Ising octahedron of six spins with a uniform cavity mode

With Pauli matrices X, Y, Z, and no cut-off on the quanta, whose energy is the unit,
H = h + a†a + gV(a + a†), g = 0.3,
h = X₁ + X₂ + X₃ + X₄ + X₅ + X₆ + 0.25(Z₁Z₂ + Z₁Z₃ + Z₁Z₄ + Z₁Z₅ + Z₂Z₃ + Z₂Z₄ + Z₂Z₆ + Z₃Z₅ + Z₃Z₆ + Z₄Z₅ + Z₄Z₆ + Z₅Z₆),
V = Z₁ + Z₂ + Z₃ + Z₄ + Z₅ + Z₆.
Enclose the lowest energy E.

Bounds are rounded outwards (lower ones down, upper ones up). Gaps come from the printed numbers.

h has the lowest level −6.1559. With |A|² = A†A, dropping |a + gV|² leaves h − 0.09V² ≥ −6.582, where
V² = 6 + 2(Z₁Z₂ + Z₁Z₃ + Z₁Z₄ + Z₁Z₅ + Z₁Z₆ + Z₂Z₃ + Z₂Z₄ + Z₂Z₅ + Z₂Z₆ + Z₃Z₄ + Z₃Z₅ + Z₃Z₆ + Z₄Z₅ + Z₄Z₆ + Z₅Z₆).
The bound ignores the commutators
C = [h, V] = −2i(Y₁ + Y₂ + Y₃ + Y₄ + Y₅ + Y₆),
D = [V, C] = −4(X₁ + X₂ + X₃ + X₄ + X₅ + X₆),
C†C = 24 + 8(Y₁Y₂ + Y₁Y₃ + Y₁Y₄ + Y₁Y₅ + Y₁Y₆ + Y₂Y₃ + Y₂Y₄ + Y₂Y₅ + Y₂Y₆ + Y₃Y₄ + Y₃Y₅ + Y₃Y₆ + Y₄Y₅ + Y₄Y₆ + Y₅Y₆).

Eigenstates have ⟨[H, Va]⟩ = ⟨(C − V)a − gV²⟩ = 0. Adding cg times this and its adjoint turns the square into |a + g(1 − c)V − gcC|², and leaves h − g²[(1 + c²)V² − c(1 − c)D + c²C†C]. Its lowest level, a lower bound on E for any c, is at least −6.417 at c = 0.1, −6.373 at 0.15, −6.353 at 0.2, −6.361 at 0.25 and −6.396 at 0.3 (near the best of eleven values tried, 20 ms in all). For c = 0.2 the operator is
h − 0.0936V² + 0.0144D − 0.0036C†C = −0.648 + 0.9424(X₁ + X₂ + X₃ + X₄ + X₅ + X₆) − 0.0288(Y₁Y₂ + Y₁Y₃ + Y₁Y₄ + Y₁Y₅ + Y₁Y₆ + Y₂Y₃ + Y₂Y₄ + Y₂Y₅ + Y₂Y₆ + Y₃Y₄ + Y₃Y₅ + Y₃Y₆ + Y₄Y₅ + Y₄Y₆ + Y₅Y₆) + 0.0628(Z₁Z₂ + Z₁Z₃ + Z₁Z₄ + Z₁Z₅ + Z₂Z₃ + Z₂Z₄ + Z₂Z₆ + Z₃Z₅ + Z₃Z₆ + Z₄Z₅ + Z₄Z₆ + Z₅Z₆) − 0.1872(Z₁Z₆ + Z₂Z₅ + Z₃Z₄).

The adiabatic bound works with the coordinate q = (a + a†)/2 instead. The zero-point energy of an oscillator of frequency κ gives a†a ≥ (1 − κ²)q² − (1 − κ)/2, and what is left can be minimized at each q. The lowest level of h + 0.6qV is concave in q, so it lies above its chords, and its slope is at most 3.6 in size. At q = 0, ±0.4, …, ±2.4 it is at least −6.156, −6.238, −6.48, −6.881, −7.435, −8.132, −8.96. With κ = 0.65 the worst piece is −6.156 − 0.205q + 0.5775q² − 0.175, at q ≈ 0.177, so E ≥ −6.350. A finer and wider grid gives −6.307 at κ = 0.7, and a coherent state at q = 0 gives E ≤ −6.155.

Ritz gives −6.250 with 1 quantum, −6.2658 with 2 and −6.26933 with 4. From below, E ≥ x if every 64×64 pivot Fₙ = h + n − x − (n + 1)g²VFₙ₊₁⁻¹V is positive, where a completed square shows Fₙ ≥ n/2 for large n. With that and Ritz at 23 quanta, E is in [−6.2694486, −6.2694485] (0.1 s). Relative to the shift from h's level (≈ 0.114) the gaps are 274% (square), 73% (commutator) and 33% (adiabatic).

uncertified means | h | V² | D | C†C
lowest level at c = 0 | −6.08 | 5.61 | 23.82 | 25.29
at c = 0.2 | −6.11 | 5.23 | 23.77 | 27.01
Ritz state, with ⟨a†a⟩ ≈ 0.055 | −6.04 | 4.74 | 23.30 | 33.09

As g varies, with the lower bounds on the left:
g | square | commutator (c) | adiabatic (κ) | E | coherent state
0.075 | −6.180 | −6.167 (0.2) | −6.166 (0.98) | [−6.162, −6.161] | −6.155
0.15 | −6.251 | −6.199 (0.2) | −6.191 (0.93) | [−6.181, −6.180] | −6.155
0.225 | −6.379 | −6.258 (0.2) | −6.247 (0.82) | [−6.215, −6.214] | −6.155
0.3 | −6.582 | −6.353 (0.2) | −6.307 (0.7) | [−6.270, −6.269] | −6.155
0.45 | −7.501 | −6.982 (0.25) | −6.903 (0.05) | [−6.661, −6.660] | −6.416
0.6 | −11.158 | −11.038 (0.05) | −11.365 (0) | [−10.893, −10.892] | −10.859